Keeping one direction of a positive remainder for a quadratic-plus-quartic potential in four dimensions

(a) A particle in four dimensions has H = −∇² + V with V = 4r⁴ − r²/4 (ħ²/2m = 1). E₀ is its lowest energy. Compare V with a solvable potential, then improve that bound by the Cauchy–Schwarz inequality.
(b) E₀ is its lowest energy with angular momentum ℓ = 3. The rest is as in (a).

Bounds are rounded outwards (lower ones down, upper ones up). Percentages come from the rounded numbers as printed.

(a) The ground state has no node, so work among radial states. Here ∇²ψ = ψ″ + 3ψ′/r, with weight r³.

With the harmonic potential V₀ = 9r², H₀ has levels eₙ = 3(4n + 4). It has φ = e^(−3r²/2) at energy e₀ = 12 and a gap Δ = 12 above it. The remainder P = V − V₀ + 43/8 is nonnegative,
  V − V₀ + 43/8 = 4r⁴ − 37r²/4 + 43/8 = 4(r² − 37/32)² + 7/256 ≥ 0
and dropping it gives E₀ ≥ 12 − 43/8 = 53/8.

Keep instead P ≥ |Pφ⟩⟨Pφ|/⟨P⟩ and H₀ ≥ e₀ + Δ(1 − |φ⟩⟨φ|). Their sum exceeds e₀ by at least the lower eigenvalue δ of a 2 × 2 matrix on the span of φ and Pφ, with trace Δ + ⟨P²⟩/⟨P⟩ and determinant Δ⟨P⟩. Averaging over the normalized φ², ⟨rⁿ⁺²⟩/⟨rⁿ⟩ = (n + 4)/6, so ⟨r²⟩ = 2/3, ⟨r⁴⟩ = 2/3, ⟨r⁶⟩ = 8/9 and ⟨r⁸⟩ = 40/27. Then
  ⟨P⟩ = ⟨4r⁴ − 37r²/4 + 43/8⟩ = 8/3 − 37/6 + 43/8 = 15/8
  ⟨P²⟩ = ⟨16r⁸ − 74r⁶ + 2057r⁴/16 − 1591r²/16 + 1849/64⟩ = 640/27 − 592/9 + 2057/24 − 1591/24 + 1849/64 = 10771/1728
  trace = 12 + (10771/1728)/(15/8) = 49651/3240 and determinant = 45/2
so E₀ ≥ 53/8 + δ = 53/8 + 49651/6480 − √((49651/6480)² − 45/2) > 8.269. From above, φ itself gives E₀ ≤ 53/8 + 15/8 = 17/2 = 8.5.

Take ψ = (1 + r²)φ with φ = e^(−2r²), so that ψ′/φ = −4r³ − 2r. Averaging over the normalized φ², ⟨rⁿ⁺²⟩/⟨rⁿ⟩ = (n + 4)/8, so ⟨r²⟩ = 1/2, ⟨r⁴⟩ = 3/8, ⟨r⁶⟩ = 3/8 and ⟨r⁸⟩ = 15/32. Then
  norm = ⟨r⁴ + 2r² + 1⟩ = 3/8 + 1 + 1 = 19/8
  kinetic = ⟨16r⁶ + 16r⁴ + 4r²⟩ = 6 + 6 + 2 = 14
  potential = ⟨4r⁸ + 31r⁶/4 + 7r⁴/2 − r²/4⟩ = 15/8 + 93/32 + 21/16 − 1/8 = 191/32
and E₀ ≤ (14 + 191/32)/(19/8) = 639/76 < 8.408.

So 8.269 ≤ E₀ ≤ 8.408, a gap of 1.7% of the zero-point energy (8.39). Numerically (uncertified) E₀ ≈ 8.3844. On the same scale the lower bounds 6.625 and 8.269 miss it by 21% and 1.4%, and the upper bounds 8.500 and 8.408 by 1.4% and 0.28%. The projection recovers 93% of what dropping P lost.

(b) Writing ψ = r³Yf(r), with Y a spherical harmonic, makes f a radial function in 10 dimensions, with ∇²f = f″ + 9f′/r and weight r⁹.

With the harmonic potential V₀ = 16r², H₀ has levels eₙ = 4(4n + 10). It has φ = e^(−2r²) at energy e₀ = 40 and a gap Δ = 16 above it. The remainder P = V − V₀ + 133/8 is nonnegative,
  V − V₀ + 133/8 = 4r⁴ − 65r²/4 + 133/8 = 4(r² − 65/32)² + 31/256 ≥ 0
and dropping it gives E₀ ≥ 40 − 133/8 = 187/8.

Averaging over the normalized φ², ⟨rⁿ⁺²⟩/⟨rⁿ⟩ = (n + 10)/8, so ⟨r²⟩ = 5/4, ⟨r⁴⟩ = 15/8, ⟨r⁶⟩ = 105/32 and ⟨r⁸⟩ = 105/16. Then
  ⟨P⟩ = ⟨4r⁴ − 65r²/4 + 133/8⟩ = 15/2 − 325/16 + 133/8 = 61/16
  ⟨P²⟩ = ⟨16r⁸ − 130r⁶ + 6353r⁴/16 − 8645r²/16 + 17689/64⟩ = 105 − 6825/16 + 95295/128 − 43225/64 + 17689/64 = 3063/128
  trace = 16 + (3063/128)/(61/16) = 10871/488 and determinant = 61
so E₀ ≥ 187/8 + δ = 187/8 + 10871/976 − √((10871/976)² − 61) > 26.572. From above, φ itself gives E₀ ≤ 187/8 + 61/16 = 435/16 < 27.188.

Take f = (1 + 3r²/2)φ with φ = e^(−9r²/4), so that f′/φ = −27r³/4 − 3r/2. Averaging over the normalized φ², ⟨rⁿ⁺²⟩/⟨rⁿ⟩ = (n + 10)/9, so ⟨r²⟩ = 10/9, ⟨r⁴⟩ = 40/27, ⟨r⁶⟩ = 560/243 and ⟨r⁸⟩ = 8960/2187. Then
  norm = ⟨9r⁴/4 + 3r² + 1⟩ = 10/3 + 10/3 + 1 = 23/3
  kinetic = ⟨729r⁶/16 + 81r⁴/4 + 9r²/4⟩ = 105 + 30 + 5/2 = 275/2
  potential = ⟨9r⁸ + 183r⁶/16 + 13r⁴/4 − r²/4⟩ = 8960/243 + 2135/81 + 130/27 − 5/18 = 32935/486
and E₀ ≤ (275/2 + 32935/486)/(23/3) = 49880/1863 < 26.775.

So 26.572 ≤ E₀ ≤ 26.775, a gap of 0.76% of the height above the bottom of the well (26.8). Numerically (uncertified) E₀ ≈ 26.7599. On the same scale the lower bounds 23.375 and 26.572 miss it by 13% and 0.70%, and the upper bounds 27.188 and 26.775 by 1.6% and 0.056%. The projection recovers 94% of what dropping P lost.